Six quantum particles joined as a network of 8 bonds: bounds from springs

Six distinguishable particles of mass 1 move in the three-dimensional continuum at zero total momentum. They are bonded along 12, 13, 23, 24, 25, 34, 35, 36, and H = Σpᵢ²/2mᵢ + Σ_bonds v(r), with ħ = 1. Bound the ground-state energy E for v = −1/r and v = r³.

Bounds are rounded outwards (lower ones down, upper ones up), and the constants in their formulas in the safe direction. Percentages come from the printed numbers.

If the kinetic energy is at least Σap², with each p conjugate to its bond, then E is at least the sum of the lowest levels e(a) of ap² + v. The naive split divides each particle's 1/2m equally among its bonds. Any springs kr²/2 on the bonds give a split that wastes nothing: if their ground state has ⟨r²⟩ = (3/2)D on a bond, then a = kD²/2 and p = Σₗ⟨rₗ·r⟩pₗ/⟨r²⟩ (optimized Hall–Post). In the tables D, a and e are rounded down in turn, and sums count each bond of a row. For k = 1 the normal modes' z = ω² solve (z − 1)(z − 2)²(z − 5)(z − 6) = 0, and are 1, 2, 2, 5, 6, so Σω = ΣD ≈ 8.514.
bonds | naive a | D | a
12, 24, 25 | 1/4 + 1/8 = 3/8 | 1.067689 | 0.569979
13, 34, 35 | 1/4 + 1/10 = 7/20 | 1.048570 | 0.549749
23 | 1/8 + 1/10 = 9/40 | 0.875308 | 0.383082
36 | 1/10 + 1/2 = 3/5 | 1.289897 | 0.831917

For v = −1/r, scaling gives e(a) = −0.25/a. The best springs obey k ∝ 1/D^(3/2), solved by iteration (0.05 s) and rounded.
bond | naive e | e at k = 1 | tuned k | D | a | e
12 (×3) | −0.6667 | −0.4387 | 0.68 | 1.2698 | 0.5482 | −0.4561
13 (×3) | −0.7143 | −0.4548 | 0.69 | 1.2561 | 0.5443 | −0.4594
23 | −1.1112 | −0.6527 | 1 | 0.9840 | 0.4841 | −0.5165
36 | −0.4167 | −0.3006 | 0.25 | 2.4713 | 0.7634 | −0.3275
Summing over bonds gives E ≥ −5.6709 (naive), −3.6338 (k = 1) and −3.5905 (tuned k). Parabolas α + 0.0981 kr²/2 that touch v lie above it, so envelope theory gives Σα + (3/2)Σω ≤ −4.7865 + 10.1891 × √0.0981, and E ≤ −1.5951. A Gaussian with variances sD has ⟨H⟩ ≤ 2.5473/s − 5.5716/√s, so E ≤ −3.0466 at s = 0.836. Write it as exp(−ρ²/4s). Any function of this hyperradius ρ sees at most −0.67928∇² − 20.478/ρ in 15 dimensions, the operator that reproduces those terms, so E ≤ −3.1497. A sum of 50 Gaussians reaches −3.3577 (9.3 s).
Thus −3.5905 ≤ E ≤ −3.3577. Relative to the best upper bound, the three splits fall short by 69%, 8.2% and 6.9%, and the envelope misses by 52%. Tuning the springs closes 16% of the gap left at k = 1.

For v = r³, scaling gives e(a) ≥ 3.45056 a^(3/5). The best springs obey k ∝ √D, solved by iteration (0.05 s) and rounded.
bond | naive e | e at k = 1 | tuned k | D | a | e
12 (×3) | 1.915 | 2.46266 | 0.93 | 1.112709 | 0.575726 | 2.47753
13 (×3) | 1.837 | 2.40984 | 0.92 | 1.093908 | 0.550451 | 2.41168
23 | 1.409 | 1.94028 | 0.85 | 0.923684 | 0.362606 | 1.87737
36 | 2.539 | 3.08985 | 1 | 1.294884 | 0.838362 | 3.10419
Summing over bonds gives E ≥ 15.204 (naive), 19.64763 (k = 1) and 19.64919 (tuned k). Parabolas α + 3.14 kr²/2 that touch v lie below it, so envelope theory gives Σα + (3/2)Σω ≥ −3.649 + 12.305 × √3.14, and E ≥ 18.155. A Gaussian with variances sD has ⟨H⟩ ≤ 3.0764/s + 59.458 s^(3/2), so E ≤ 19.715 at s = 0.26. Functions of its hyperradius see at most −0.82038∇² + 0.97562 ρ³ in 15 dimensions, so E ≤ 19.696. A sum of 50 Gaussians reaches 19.669 (3.0 s).
Thus 19.64919 ≤ E ≤ 19.669. Relative to the best upper bound, the three splits fall short by 23%, 0.11% and 0.10%, and the envelope misses by 7.7%. Tuning the springs closes 7% of the gap left at k = 1.